BHe⁶⁺ at a bond length of 1: finding a lower bound with a short, complete proof

An electron moves around two fixed nuclei on the z axis: A, of charge 5, at z = −0.5, and B, of charge 2, at z = 0.5. The boron nucleus is A, not B. The electron's distances are a from A and b from B. E is the ground-state energy. In atomic units, without the constant Coulomb energy between A and B,
  H = −∇²/2 + V, with V = −5/a − 2/b.
A large variational calculation gives a computed E, which guides the searches but is not used in the proofs. The task is to prove a lower bound without a basis set, and to find an upper bound.

The configurations are |a − b| ≤ 1 ≤ a + b. Let c = (a² + b² − 1)/(2ab), the cosine of the angle between the directions to A and B. The lowest state is unique and has no nodes, so it is a function of a and b. With Δ = ∇²,
  |∇a|² = 1, |∇b|² = 1, ∇a·∇b = c, Δa = 2/a, Δb = 2/b.

The local energy of φ = exp(−S) is
  W = Hφ/φ = V + ΔS/2 − |∇S|²/2.
For any state ψ of this form, integration by parts gives ⟨ψ|H − W|ψ⟩ = ∫|∇ψ − ψ∇φ/φ|²/2 ≥ 0, so E ≥ inf W (Barta's inequality). Here S must be finite inside the region. It may have cusps, but no kink across a surface, which would add a delta function to W. To be checked by hand, the proof must be short, so allow at most 25 terms in the numerator of W minus a constant, as one fraction in a and b. Limits are for ε → 0⁺. Proved bounds are rounded outwards, the window comes from the printed bounds, and its percentage is rounded up.

A beam search adds simple terms to S one at a time, within that limit, with constants sized from the variational calculation. At each step it keeps up to three forms of S, judged by their gap to the computed E and the length of the numerator, and in all it tries about 35. The steps below retrace the winning form, and show in hindsight that all but the last fall short of the final bound. Each new term is compared with others that are picked afterwards, from those that do clearly worse, or from the best few of those that are too long for the search.

Start with S = αa + βb, for which
  W = (α − 5)/a + (β − 2)/b − α²/2 − β²/2 − αβc.
A search over simple configurations finds a few that bound inf W from above.
  At a = ε, b = 1 + ε (at A), εW tends to C₁ = α − 5, which must not be negative.
  At a = 1.2, b = 0.2 (on the axis, on the side of B), W is W₁ = −α²/2 − αβ − β²/2 + 5α/6 + 5β − 85/6.
So inf W ≤ W₁ + 25C₁/6 = −α²/2 − αβ − β²/2 + 5α + 5β − 35 = −45/2 − (α + β − 5)²/2. Whatever the coefficients, that is at most −22.5.

Some candidates for a term γf, with all the coefficients optimized (computed):
  f | terms in the numerator | best γ | inf W
  ab/(a + b) | 20 | 2.5 | −16.1
  (a − b)⁵ | 48 | no gain (meaning under about 1% of what is left to gain)
  ab/(1 + a + b) | 21 | 4.0 | −15.7
  ln(1 + b²) | 18 | no gain
  (a − b)² | 15 | −0.48 | −15.3
The winning form has f = (a − b)², for which Δf = 12 − 4a/b − 4b/a − 4c, so that S = αa + βb + γ(a − b)².
The optimum has α ≈ 4.19, β ≈ 1.06 and γ ≈ −0.476. To leave room to round the coefficients, aim for E ≥ −15.4.

Round the coefficients to fractions one at a time, optimizing the rest again. Repeat with larger denominators, and keep the shortest proof found. With S = 33a/8 + 9b/8 − (a − b)²/2,
  ∂S/∂a = 33/8 − (a − b)
  ∂S/∂b = 9/8 + (a − b)
  ΔS = 33/(4a) + 9/(4b) − 6 + 2a/b + 2b/a + 2c
Multiply W + 15.4 by D = 640ab, which is positive, one part at a time:
  D(V + 15.4) = −1280a − 3200b + 9856ab
  DΔS/2 = −320 + 720a + 2640b + 960a² − 1920ab + 960b²
  D|∇S|²/2 = 5ab(33 − 8a + 8b)² + 5(33 − 8a + 8b)(9 + 8a − 8b)(−1 + a² + b²) + 5ab(9 + 8a − 8b)²
    = −1485 − 960a + 960b + 1805a² + 5210ab + 1805b² + 960a³ − 2880a²b + 2880ab² − 960b³ − 320a⁴ + 1280a³b − 1920a²b² + 1280ab³ − 320b⁴
  N = D(W + 15.4) = 1165 + 400a − 1520b − 845a² + 2726ab − 845b² − 960a³ + 2880a²b − 2880ab² + 960b³ + 320a⁴ − 1280a³b + 1920a²b² − 1280ab³ + 320b⁴
Put a = v + w and b = 1 − v + w, with 0 ≤ v ≤ 1 and w ≥ 0. Then
  N = 80 − 1984v − 84w + 14784v² + 1036w² − 17920v³ + 5120v⁴ = 60(1 − 12v)²(1 − v)² + 4(1 − v − 13w + 14vw)² + 4(1 − v)(2 − 25v)² + 49(2w − v)² + 4(1 − v)(5w + 55v² + 880v³ + 196vw²) + 31v² + 164w² + 112v²w + 672vw²
In the final forms, every term is a product of squares and of factors that are nonnegative in the allowed ranges, so W ≥ −15.4 everywhere, and E ≥ −15.4.

For an upper bound, try ψ = P exp(−S), with S = α(a + b) and P a polynomial. With the parameters optimized (computed), a constant polynomial gives −9.680. Add up to three more terms, one at a time, for as long as each closes at least 5% of the gap to the computed E and leaves the working short.
For the first of them, 13 candidates are tried. The best, and a few of those that do clearly worse, would give:
  (a + b)²: −9.681
  b⁴: −14.303
  ab: −9.780
  a²: −10.276
Keep b⁴.
The other 12 are tried for the next term, and are listed in the same way:
  a³: −14.303
  (a − b)⁴: −14.312
  b³: −14.345
Keep b³.
The other 11 are tried for the next term, and are listed in the same way:
  a⁴: −14.355
  a: −14.384
  b²: −14.434
  a³: −14.361
Keep b².

Take S = 14(a + b)/3 and P = 1 + 858b⁴ − 933b³ + 386b². By the variational principle E ≤ ⟨WP² + |∇P|²/2⟩/⟨P²⟩, where ⟨X⟩ is the mean of X with weight exp(−2S). Here
  W = V + ΔS/2 − |∇S|²/2 = −1/(3a) + 8/(3b) − 196(1 + c)/9
  P² = 1 + 772b² − 1866b³ + 150712b⁴ − 720276b⁵ + 1532865b⁶ − 1601028b⁷ + 736164b⁸
  |∇P|²/2 = b²(772 − 2799b + 3432b²)²/2
Put a = 0.5(λ + μ) and b = 0.5(λ − μ). The volume element is proportional to λ² − μ², with μ from −1 to 1 and λ from 1 to ∞. Every integrand is then a polynomial times exp(−kλ), and the integrals Aₙ of λⁿ exp(−kλ) obey Aₙ = A₀ + nAₙ₋₁/k.
With the exact means, ⟨P²⟩ ≈ 17998.8 and ⟨WP² + |∇P|²/2⟩ ≈ −259788, which proves E ≤ −14.433.

Together, −15.4 ≤ E ≤ −14.433, a window of 0.967. The continuum starts at 0, so the state is bound, and the window is at most 6.7% of its binding energy.